Bazley's bounds for two charged anyons with statistics parameter 1/2 in a trap, with screened Coulomb repulsion

Two anyons in a plane gain the phase exp(iπα), α = 1/2, on exchange, and their wavefunction vanishes at contact. They have H = ½(p₁² + p₂² + r₁² + r₂²) + V in oscillator units, with V = 20/(r + r³) at distance r. E is the lowest level with relative angular momentum −2 + α and an unexcited centre of mass.

Bounds are rounded outwards (lower ones down, upper ones up). Gaps come from the printed numbers.

Write the state as f(r) times the free r^(3/2) exp(−r²/4). On f, H = 7/2 + K + V, and means ⟨…⟩ have the weight r⁴ exp(−r²/2). Here Krᵏ = k rᵏ − k(k + 3) rᵏ⁻², so Kr² = −10 + 2r² and Kr⁴ = −28r² + 4r⁴. ⟨Krᵏ⟩ = 0 and ⟨r⟩ = μ = (8/3)√(2/π) ≈ 2.127692 give ⟨r²⟩ = 5, ⟨r³⟩ = 6μ, ⟨r⁴⟩ = 35, ⟨r⁵⟩ = 48μ, ⟨r⁶⟩ = 315, ⟨r⁷⟩ = 480μ, ⟨r⁸⟩ = 3465, ⟨r⁹⟩ = 5760μ and ⟨r¹¹⟩ = 80640μ.

K has eigenfunctions f₀ = 1, f₁ = 1 − (1/5)r² and f₂ = 1 − (2/5)r² + (1/35)r⁴, at 0, 2 and 4, and ⟨f₁²⟩ = ⟨1 − (2/5)r² + (1/25)r⁴⟩ = 1 − 2 + 7/5 = 2/5 and ⟨f₂²⟩ = ⟨1 − (4/5)r² + (38/175)r⁴ − (4/175)r⁶ + (1/1225)r⁸⟩ = 1 − 4 + 38/5 − 36/5 + 99/35 = 8/35. If P projects on the first n, Schwarz's inequality gives Bazley's V ≥ P(PV⁻¹P)⁻¹P. K plus this smaller operator is an n × n matrix with all other levels untouched, so its levels are lower bounds. V⁻¹ = (r + r³)/20 needs
⟨f₀|r + r³|f₀⟩ = ⟨r + r³⟩ = μ + 6μ = 7μ
⟨f₀|r + r³|f₁⟩ = ⟨r + (4/5)r³ − (1/5)r⁵⟩ = μ + (24/5)μ − (48/5)μ = −(19/5)μ
⟨f₁|r + r³|f₁⟩ = ⟨r + (3/5)r³ − (9/25)r⁵ + (1/25)r⁷⟩ = μ + (18/5)μ − (432/25)μ + (96/5)μ = (163/25)μ
⟨f₀|r + r³|f₂⟩ = ⟨r + (3/5)r³ − (13/35)r⁵ + (1/35)r⁷⟩ = μ + (18/5)μ − (624/35)μ + (96/7)μ = (17/35)μ
⟨f₁|r + r³|f₂⟩ = ⟨r + (2/5)r³ − (86/175)r⁵ + (18/175)r⁷ − (1/175)r⁹⟩ = μ + (12/5)μ − (4128/175)μ + (1728/35)μ − (1152/35)μ = −(653/175)μ
⟨f₂|r + r³|f₂⟩ = ⟨r + (1/5)r³ − (102/175)r⁵ + (34/175)r⁷ − (27/1225)r⁹ + (1/1225)r¹¹⟩ = (7783/1225)μ.
Normalized, V⁻¹ ≈ [[0.7447, −0.6392, 0.1081], [−0.6392, 1.734, −1.313], [0.1081, −1.313, 2.957]], which is inverted before rounding.
n = 1 gives the level 20/(7μ) ≈ 1.343 < 2, so E − 7/2 ≥ 1.342.
For n = 2, inverting and adding K gives [[1.964, 0.724], [0.724, 2.844]], with lowest eigenvalue 2.404 − √(0.44² + 0.724²) ≈ 1.557 < 4, so E − 7/2 ≥ 1.556.
For n = 3, inverting and adding K gives [[2.288, 1.175, 0.438], [1.175, 3.472, 0.611], [0.438, 0.611, 4.593]], with lowest eigenvalue 1.563 < 6, so E − 7/2 ≥ 1.563.

Rayleigh–Ritz in the same functions gives upper bounds. Here are the bounds on E − 7/2, with gaps relative to V's shift of this level, about 1.56.
n | lower | upper | gap
1 | 1.342 | 2.865 | 98%
2 | 1.5568 | 1.5651 | 0.53%
4 | 1.56350 | 1.56378 | 0.018%
8 | 1.563575 | 1.563669 | 0.0060%
16 | 1.5636442 | 1.5636488 | 0.00029%
32 | 1.563648305 | 1.563648386 | 5.2×10⁻⁶%
Even functions miss the cusp f′(0)/f(0) = 5. Inner projections and Rayleigh–Ritz on 12 powers of r, odd ones included (60 ms), give 1.563648341 ≤ E − 7/2 ≤ 1.563648361. Altogether 5.063648341 ≤ E ≤ 5.063648361.